A sum of squares for ten Majorana fermions with seven couplings

The γᵢ are Hermitian, with γᵢγⱼ + γⱼγᵢ = 2δᵢⱼ, and act on 32 states, of both fermion parities. A string is a Hermitian product such as iγ₁γ₂, and squares to 1. Enclose the lowest eigenvalue E₀ of
  (a) H = −2iγ₁γ₆ − 3iγ₅γ₈ − 3iγ₆γ₉ − 3γ₁γ₂γ₆γ₁₀ + γ₂γ₅γ₆γ₇ − 2γ₃γ₄γ₅γ₇ + 4γ₃γ₅γ₉γ₁₀
  (b) H = −iγ₁γ₆ + 2iγ₅γ₈ − 2iγ₆γ₉ + 2γ₁γ₂γ₆γ₁₀ + γ₂γ₅γ₆γ₇ − γ₃γ₄γ₅γ₇ + 2γ₃γ₅γ₉γ₁₀

Bounds are rounded outwards (lower ones down, upper ones up). Unless stated otherwise, percentages come from the rounded numbers as printed.

(a) Giving each term its own lowest eigenvalue, E₀ ≥ −18. The aim is to write the energy as a constant plus squares A†A, whose means cannot be negative. Take
  A₁ = 9 − 7iγ₅γ₈ + 2γ₂γ₅γ₆γ₇ − 5γ₃γ₄γ₅γ₇ + 2γ₃γ₅γ₉γ₁₀ + 2iγ₃γ₈γ₉γ₁₀ − γ₄γ₇γ₉γ₁₀
    A₁†A₁ = 168 − 118iγ₅γ₈ + 36γ₂γ₅γ₆γ₇ − 94γ₃γ₄γ₅γ₇ + 74γ₃γ₅γ₉γ₁₀ − 38γ₄γ₇γ₉γ₁₀ + 6iγ₄γ₅γ₇γ₈γ₉γ₁₀ − 20γ₂γ₃γ₄γ₆
  A₂ = 10 − 4iγ₆γ₉ − 6γ₁γ₂γ₆γ₁₀ + 4γ₃γ₅γ₉γ₁₀ − iγ₃γ₄γ₇γ₈ + 2γ₄γ₇γ₉γ₁₀
    A₂†A₂ = 173 − 80iγ₆γ₉ − 120γ₁γ₂γ₆γ₁₀ + 80γ₃γ₅γ₉γ₁₀ + 40γ₄γ₇γ₉γ₁₀ − 8iγ₄γ₅γ₇γ₈γ₉γ₁₀ + 16γ₃γ₄γ₅γ₇
  A₃ = 5 − 4iγ₁γ₆ − 2iγ₆γ₉ + γ₂γ₃γ₄γ₆
    A₃² = 46 − 40iγ₁γ₆ − 20iγ₆γ₉ + 10γ₂γ₃γ₄γ₆
Let W = A₁†A₁ + A₂†A₂ + 2A₃², and compare it with the energy term by term:
operator | coefficient in W | in 40H
iγ₁γ₆ | 2·(−40) = −80 | −80
iγ₅γ₈ | −118 | −120
iγ₆γ₉ | −80 + 2·(−20) = −120 | −120
γ₁γ₂γ₆γ₁₀ | −120 | −120
γ₂γ₅γ₆γ₇ | 36 | 40
γ₃γ₄γ₅γ₇ | −94 + 16 = −78 | −80
γ₃γ₅γ₉γ₁₀ | 74 + 80 = 154 | 160
γ₄γ₇γ₉γ₁₀ | −38 + 40 = 2 | 0
iγ₄γ₅γ₇γ₈γ₉γ₁₀ | 6 − 8 = −2 | 0
γ₂γ₃γ₄γ₆ | −20 + 2·10 = 0 | 0
1 | 168 + 173 + 2·46 = 433 | 0
So 40H = W − 433 − 2iγ₅γ₈ + 4γ₂γ₅γ₆γ₇ − 2γ₃γ₄γ₅γ₇ + 6γ₃γ₅γ₉γ₁₀ − 2γ₄γ₇γ₉γ₁₀ + 2iγ₄γ₅γ₇γ₈γ₉γ₁₀. As ⟨W⟩ ≥ 0 and no string's mean exceeds 1 in size, E₀ ≥ (−433 − 2 − 4 − 2 − 6 − 2 − 2)/40 = −11.275.

For an upper bound, start from the uniform mixture with iγ₁γ₆ = γ₃γ₄γ₅γ₇ = 1, γ₃γ₅γ₉γ₁₀ = −1. With c = cos θ and s = sin θ, U = exp(iθG/2) has U†PU = cP + i·sPG if P anticommutes with G. Apply U in turn for
  G = iγ₁γ₂γ₃γ₅γ₆γ₉, c₁ = 4/5, s₁ = −3/5
  G = γ₃γ₄γ₇γ₈, c₂ = 15/17, s₂ = 8/17
  G = iγ₁γ₉, c₃ = 12/13, s₃ = −5/13
Only products of the fixed strings have nonzero means in the starting state, so ⟨iγ₁γ₆⟩ = c₃ = 12/13, ⟨iγ₅γ₈⟩ = s₂ = 8/17, ⟨iγ₆γ₉⟩ = −s₃ = 5/13, ⟨γ₁γ₂γ₆γ₁₀⟩ = −s₁c₃ = 36/65, ⟨γ₂γ₅γ₆γ₇⟩ = 0, ⟨γ₃γ₄γ₅γ₇⟩ = c₂ = 15/17, ⟨γ₃γ₅γ₉γ₁₀⟩ = −c₁c₂c₃ = −144/221. This gives ⟨H⟩ = −2·(12/13) − 3·(8/17) − 3·(5/13) − 3·(36/65) − 2·(15/17) + 4·(−144/221) ≤ −10.4443.

Hence −11.275 ≤ E₀ ≤ −10.4443, a gap of 8.0% of the trial energy's depth below the spectrum's mean (at 0). Numerically (uncertified) E₀ ≈ −10.8215, so the lower bound has 55% of the slack. Of the unrounded lower bound's slack in the ground state, in shares rounded to add up, the squares in turn hold 13%, 8%, 10%, and the leftover terms 69%.

(b) Term by term, E₀ ≥ −11. Take
  A₁ = 2 + 6γ₂γ₅γ₆γ₇ + 5iγ₁γ₂γ₅γ₇ + iγ₃γ₄γ₇γ₈ + 4iγ₂γ₅γ₇γ₉
    A₁†A₁ = 82 + 24γ₂γ₅γ₆γ₇ − 60iγ₁γ₆ + 12iγ₂γ₃γ₄γ₅γ₆γ₈ − 48iγ₆γ₉
  A₂ = 6 − 3iγ₆γ₉ + 5γ₁γ₂γ₆γ₁₀ + 3γ₃γ₅γ₉γ₁₀ + γ₄γ₇γ₉γ₁₀
    A₂² = 80 − 36iγ₆γ₉ + 60γ₁γ₂γ₆γ₁₀ + 36γ₃γ₅γ₉γ₁₀ + 12γ₄γ₇γ₉γ₁₀ + 6γ₃γ₄γ₅γ₇
  A₃ = iγ₅γ₈ − 6γ₂γ₅γ₆γ₇ + 2γ₃γ₅γ₉γ₁₀ − 5iγ₂γ₆γ₇γ₈ + 3γ₂γ₃γ₄γ₆ + 2γ₂γ₃γ₆γ₇γ₉γ₁₀
    A₃†A₃ = 79 + 18γ₂γ₅γ₆γ₇ − 6iγ₂γ₃γ₄γ₅γ₆γ₈ + 60iγ₅γ₈ − 36γ₃γ₄γ₅γ₇ + 24γ₃γ₅γ₉γ₁₀ − 12γ₄γ₇γ₉γ₁₀
Let W = A₁†A₁ + 2A₂² + 2A₃†A₃:
operator | in W | in 60H
iγ₁γ₆ | −60 | −60
iγ₅γ₈ | 2·60 = 120 | 120
iγ₆γ₉ | −48 + 2·(−36) = −120 | −120
γ₁γ₂γ₆γ₁₀ | 2·60 = 120 | 120
γ₂γ₅γ₆γ₇ | 24 + 2·18 = 60 | 60
γ₃γ₄γ₅γ₇ | 2·6 + 2·(−36) = −60 | −60
γ₃γ₅γ₉γ₁₀ | 2·36 + 2·24 = 120 | 120
iγ₂γ₃γ₄γ₅γ₆γ₈ | 12 + 2·(−6) = 0 | 0
γ₄γ₇γ₉γ₁₀ | 2·12 + 2·(−12) = 0 | 0
1 | 82 + 2·80 + 2·79 = 400 | 0
So 60H = W − 400. As ⟨W⟩ ≥ 0, E₀ ≥ −20/3 ≥ −6.6667.

For an upper bound, start from the uniform mixture with iγ₁γ₆ = 1, iγ₅γ₈ = iγ₂γ₁₀ = −1. Apply U in turn for
  G = iγ₁γ₉, c₁ = 4/5, s₁ = −3/5
  G = γ₃γ₈γ₉γ₁₀, c₂ = 12/13, s₂ = 5/13
  G = γ₃γ₄γ₇γ₈, c₃ = 12/13, s₃ = 5/13
  G = γ₁γ₂γ₅γ₇, c₄ = 24/25, s₄ = 7/25
Then ⟨iγ₁γ₆⟩ = c₁c₄ = 96/125, ⟨iγ₅γ₈⟩ = −c₂c₃c₄ = −3456/4225, ⟨iγ₆γ₉⟩ = −s₁c₂ = 36/65, ⟨γ₁γ₂γ₆γ₁₀⟩ = −c₁c₂ = −48/65, ⟨γ₂γ₅γ₆γ₇⟩ = −c₁s₄ = −28/125, ⟨γ₃γ₄γ₅γ₇⟩ = c₂s₃ = 60/169, ⟨γ₃γ₅γ₉γ₁₀⟩ = −s₂c₃c₄ = −288/845. This gives ⟨H⟩ = −96/125 + 2·(−3456/4225) − 2·(36/65) + 2·(−48/65) − 28/125 − 60/169 + 2·(−288/845) ≤ −6.2492.

Hence −6.6667 ≤ E₀ ≤ −6.2492, a gap of 6.7% of the trial energy's depth below the spectrum's mean (at 0). Numerically E₀ ≈ −6.4687, so the upper bound has 53% of the slack. The squares hold 21%, 28%, 51%.